Ground-state bootstrap of a double well coupled to a harmonic mode

On the whole of ℝ², with ħ = 1, H = ½(p_x² + p_y²) + V and
  V = (x² − 3)² + 0.25y² + 2x²y².
Bound the ground energy E₀ on both sides.

Bounds, including derived ones, are rounded outwards (lower ones down, upper ones up). Widths and growth factors come from the printed numbers, and keep two significant digits.

Expanded, V = x⁴ + 2x²y² − 6x² + 0.25y² + 9. The ground state is invariant under y → −y and x → −x. The partial derivatives of V are
  V_x = 4x³ + 4xy² − 12x
  V_y = 4x²y + 0.5y
Stationarity, ⟨[H, O]⟩ = 0, gives
  O = xp_x: ⟨p_x²⟩ = 4⟨x⁴⟩ + 4⟨x²y²⟩ − 12⟨x²⟩
  O = yp_y: ⟨p_y²⟩ = 4⟨x²y²⟩ + 0.5⟨y²⟩
So E₀ = ⟨ε⟩, with ε = 3x⁴ + 6x²y² − 12x² + 0.5y² + 9.

Every state has ⟨O†O⟩ ≥ 0, and the ground state also has ⟨O†[H, O]⟩ ≥ 0, as O cannot lower its energy. For O = ∂_x + W, with a polynomial W, these are ⟨P⟩ ≥ 0 and ⟨N⟩ ≥ 0, where
  P = xV_x + W² − W_x, N = ½V_xx − 2WV_x + 0.5|∇W|², and likewise in the other variables.

From below:
  O = ∂_x + 0.2x: P₁ = 4x⁴ + 4x²y² − 11.96x² − 0.2
  O = ∂_y + 0.7y: P₂ = 4x²y² + 0.99y² − 0.7
  ε − 0.5P₁ − 0.5P₂ = x⁴ + 2x²y² − 6.02x² + 0.005y² + 9.45
This equals 0.2 + 0.005y² + 2x²y² + vᵀGv, where the positive pivots of G's Gaussian elimination show that it is a sum of squares:
  v = (x², 1), G = [1, −3.01; −3.01, 9.25], pivots ≈ 1.0, 0.19
Hence E₀ ≥ 0.2.

From above:
  O = ∂_x + 1.3x: N₃ = −10.4x⁴ − 10.4x²y² + 37.2x² + 2y² − 5.155
  O = ∂_y + 1.7y: N₄ = −13.6x²y² + 2x² − 1.7y² + 1.695
  −ε − 0.29N₃ − 0.64N₄ = 0.016x⁴ + 5.72x²y² − 0.068x² + 0.008y² − 8.58985
This equals −8.8 + 0.008y² + 5.72x²y² + vᵀGv:
  v = (x², 1), G = [0.016, −0.034; −0.034, 0.21015], pivots ≈ 0.016, 0.14
Hence E₀ ≤ 8.8.

From below:
  O = ∂_x − 2.3x + 0.8x³ + 0.09xy²: P₅ = 0.64x⁶ + 0.144x⁴y² + 0.0081x²y⁴ + 0.32x⁴ + 3.586x²y² − 9.11x² − 0.09y² + 2.3
  O = ∂_x + 0.45x + 0.5x³ + 0.04xy²: N₆ = −4x⁶ − 4.32x⁴y² − 0.32x²y⁴ + 9.525x⁴ − 2.5768x²y² + 0.0008y⁴ + 17.475x² + 2.018y² − 5.89875
  O = ∂_y + 0.21y + 1.1x²y: P₇ = 1.21x⁴y² + 4.462x²y² − 1.1x² + 0.5441y² − 0.21
  O = ∂_y + 3.5y + 0.02x²y + 0.02y³: N₈ = −0.16x⁴y² − 0.16x²y⁴ + 0.0002x⁴ − 28.018x²y² − 0.0182y⁴ + 2.07x² − 3.29y² + 6.375
  ε − 1.4P₅ − 0.23N₆ − 0.64P₇ − 0.047N₈ = 0.024x⁶ + 0.02512x⁴y² + 0.06978x²y⁴ + 0.3612406x⁴ + 0.03343x²y² + 0.0006714y⁴ − 2.65854x² − 0.031734y² + 6.9714875
This equals 2.85 + 0.096x²y² + Σ vᵀGv:
  v = (y², x², 1), G = [0.0006714, 0.005715, −0.015867; 0.005715, 0.4992406, −1.42927; −0.015867, −1.42927, 4.1214875], pivots ≈ 6.7×10⁻⁴, 0.45, 0.029
  v = (xy², x³, x), G = [0.06978, 0.01256, −0.037; 0.01256, 0.024, −0.069; −0.037, −0.069, 0.2], pivots ≈ 0.070, 0.022, 0.0016
Hence E₀ ≥ 2.85.

Give weight 1 to x and y and weight 2 to each momentum. Both conditions, for all O up to a total weight, and stationarity, for products of two such O, form a semidefinite program in the moments. Its least and greatest ⟨H⟩ bound E₀, and its duals are checked exactly. The width between the bounds is relative to the zero-point energy, E₀ − min V ≈ 4.02.

constraints | free moments | lower | upper | width | seconds
⟨V⟩ with position moments only | 5 | 0 | none | — | 0.07
weight 2, without ⟨O†[H, O]⟩ ≥ 0 | 5 | 0.39 | none | — | 0.1
weight 2 (8 operators) | 5 | 0.39 | 8.59 | 2.0 | 0.2
weight 3 (16 operators) | 10 | 3.76 | 7.14 | 0.84 | 0.2
weight 4 (30 operators) | 16 | 4.006 | 4.23 | 0.056 | 0.3
weight 5 (50 operators) | 25 | 4.0153 | 4.027 | 0.0029 | 0.6
weight 6 (80 operators) | 35 | 4.01671 | 4.0192 | 6.2×10⁻⁴ | 2
weight 7 (120 operators) | 49 | 4.0168379 | 4.0190 | 5.4×10⁻⁴ | 6
weight 8 (175 operators) | 64 | 4.01684092 | 4.016916 | 1.9×10⁻⁵ | 24

Trial states give E₀ ≤ 4.037 (Hartree product) and E₀ ≤ 4.01684108 (44 oscillator states a variable). The bootstrap's upper bound passes the first at weight 5.

With constraints left out at weight 5, each bound's distance from the opposite end of the best interval, [4.01684092, 4.01684108], grows by the factor in brackets:

restriction | lower | upper
momenta appear in no product | 3.54 (×310) | 7.87 (×380)
no product of two momenta | 3.998 (×12) | 4.40 (×38)
no O above weight 2 mixes variables | 3.957 (×39) | 4.47 (×45)
⟨O†O⟩ only to weight 4 | 4.0143 (×1.6) | 4.069 (×5.1)
no O of weight 5 acts on x | 4.006 (×7.0) | 4.23 (×21)

The same constraints bound other means. The further columns are uncertified.

mean of | certified at weight 5 | a loose optimum at weight 2, without ⟨O†[H, O]⟩ ≥ 0 | Hartree product state
x² | [2.602, 2.616] | 3.007 | 2.62
y² | [0.1561, 0.1572] | 0.71 | 0.15
x²y² | [0.3858, 0.3873] | 0 within 10⁻⁴ | 0.39
x⁴ | [7.953, 8.001] | 9.042 | 7.99
p_x² | [2.124, 2.167] | 0.083 | 2.16

The loose optimum has ⟨x⁴⟩/⟨x²⟩² = 1.00, as if |x| took a single value, while the true ratio is in [1.162, 1.182]. The variance of x is at least 2.602, so the dipole sum rule makes its polarizability at least 4 × 2.602² ≥ 27.081. The harmonic approximation min V + ½Σω, with min V ≈ 0 and ω ≈ 3.54, 4.90, gives 4.22, which is provably too high.